Two electrons in BeH₆⁸⁺, with neighbouring nuclei 0.4 bohr apart

Nuclei of charges 4, 1, 1, 1, 1, 1 and 1 are fixed with the last six 0.4 bohr from the first, along ±x, ±y and ±z. In atomic units and in the continuum, an electron has h = −∇²/2 − Σ Zₖ/rₖ. Bound the lowest level E of H = h₁ + h₂ + 1/r₁₂.

Final and intermediate bounds are rounded outwards (lower ones down, upper ones up). Gaps come from the printed bounds.

1. The united atom. Sharing the kinetic energy and the repulsion as 2/5, 1/10, 1/10, 1/10, 1/10, 1/10, 1/10 makes H an average of ions of charge 10. Their bare ground state has ⟨r₁₂⟩ = 7/32, so Bazley's projection gives E ≥ −100 + min(32/7, 75/2) = −668/7 ≥ −95.43.

2. The two lowest levels e₁ and e₂ of h. With K = (κ² − ∇²)/2, each 1/rₖ is K/κ on e^(−κrₖ) and at most K/(2κ) on its K-orthogonal complement (Coulomb Sturmians). In K's inner product their normalized overlap is S = (1 + κd)e^(−κd) at distance d. So h's nth level is at least −κ²/2 if Σ Zₖ + λₙ ≤ 2κ, where λₙ is the nth largest eigenvalue of SₖₗZₗ.
At κ = 7.20, S is at most 0.2179 (d = 0.4), 0.0864 (d = 0.4√2) and 0.0214 (d = 0.8), and λ₁ is at most the largest row sum with the weights 1, 0.29, 0.29, 0.29, 0.29, 0.29, 0.29:
nucleus 1: 4 + 1.74·0.2179 ≤ 4.380
nuclei 2, 3, 4, 5, 6 and 7: 1 + (4·0.2179 + 1.16·0.0864 + 0.29·0.0214)/0.29 ≤ 4.373
As 10 + 4.380 ≤ 2·7.20, e₁ ≥ −7.20²/2 = −25.92.
At κ = 5.85, S, rounded up by less than 0.001, is 0.322, 0.158 and 0.053, and by interlacing λ₂ is at most the largest absolute row sum after removing nucleus 1:
nuclei 2, 3, 4, 5, 6 and 7: 1 + 4·0.158 + 0.053 = 1.685
As 10 + 1.685 ≤ 2·5.85, e₂ ≥ −17.12. Without repulsion, E ≥ −2·25.92 = −51.84.

3. Projecting on the unknown orbital. With Δ = e₂ − e₁, the dipole sum rule limits each coordinate's variance in h's ground state to 1/(2Δ), so ⟨r₁₂⟩ ≤ √(3/Δ) for two electrons in it. Bazley's bound 2e₁ + min(√(Δ/3), Δ) rises with both levels, so their lower bounds may stand in.
E ≥ −2·25.92 + min(√(8.8/3), 8.8) ≥ −50.13.

4. A trial state. Put both electrons in (2 + s)e^(−s) at nucleus 1, with s = 6r. Its kinetic energy is (7/26)·6², its self-repulsion is (20405/43264)·6, and its potential is 6·v(s), with v = 1/s − (1/s + 33/26 + 7s/13 + s²/13)e^(−2s).
Charge 4 at the centre: v = 19/26.
Charge 6 at distance 0.4: s = 2.4 and v ≥ 0.38851.
So E ≤ (7/13)·6² − 12·(4·(19/26) + 6·0.38851) + (20405/43264)·6 ≤ −40.83.

Result: −50.13 ≤ E ≤ −40.83. Relative to the trial state's total binding, 40.83, the gaps are 134% (united atom), 27.0% (no repulsion) and 22.8% (sum rule). A Gaussian basis gives e₁ ≈ −21.92 and e₂ ≈ −10.71 (uncertified), with which step 3 would give −41.91.

Second case. Nuclei of charges 4, 1, 1, 1, 1, 1 and 1 are fixed with the last six 0.6 bohr from the first, along ±x, ±y and ±z.

1. The united atom. As in the last case.

2. The two lowest levels e₁ and e₂ of h.
At κ = 7.06, S is at most 0.0758 (d = 0.6), 0.0175 (d = 0.6√2) and 0.0020 (d = 1.2), and λ₁ is at most the largest row sum with the weights 1, 0.1, 0.1, 0.1, 0.1, 0.1, 0.1:
nucleus 1: 4 + 0.6·0.0758 ≤ 4.046
nuclei 2, 3, 4, 5, 6 and 7: 1 + (4·0.0758 + 0.4·0.0175 + 0.1·0.0020)/0.1 = 4.104
As 10 + 4.104 ≤ 2·7.06, e₁ ≥ −7.06²/2 ≥ −24.93.
At κ = 5.61, S, rounded up by less than 0.001, is 0.151, 0.050 and 0.010, and by interlacing λ₂ is at most the largest absolute row sum after removing nucleus 1:
nuclei 2, 3, 4, 5, 6 and 7: 1 + 4·0.050 + 0.010 = 1.21
As 10 + 1.21 ≤ 2·5.61, e₂ ≥ −15.74. Without repulsion, E ≥ −2·24.93 = −49.86.

3. Projecting on the unknown orbital.
E ≥ −2·24.93 + min(√(9.19/3), 9.19) ≥ −48.11.

4. A trial state. Put both electrons in e^(−s) at nucleus 1, with s = 4r. Its kinetic energy is (1/2)·4², its self-repulsion is (5/8)·4, and its potential is 4·v(s), with v = 1/s − (1/s + 1)e^(−2s).
Charge 4 at the centre: v = 1.
Charge 6 at distance 0.6: s = 2.4 and v ≥ 0.40500.
So E ≤ 4² − 8·(4 + 6·0.40500) + (5/8)·4 = −32.94.

Result: −48.11 ≤ E ≤ −32.94. Relative to the trial state's total binding, 32.94, the gaps are 190% (united atom), 51.4% (no repulsion) and 46.1% (sum rule). A Gaussian basis gives e₁ ≈ −17.80 and e₂ ≈ −9.35 (uncertified), with which step 3 would give −33.92.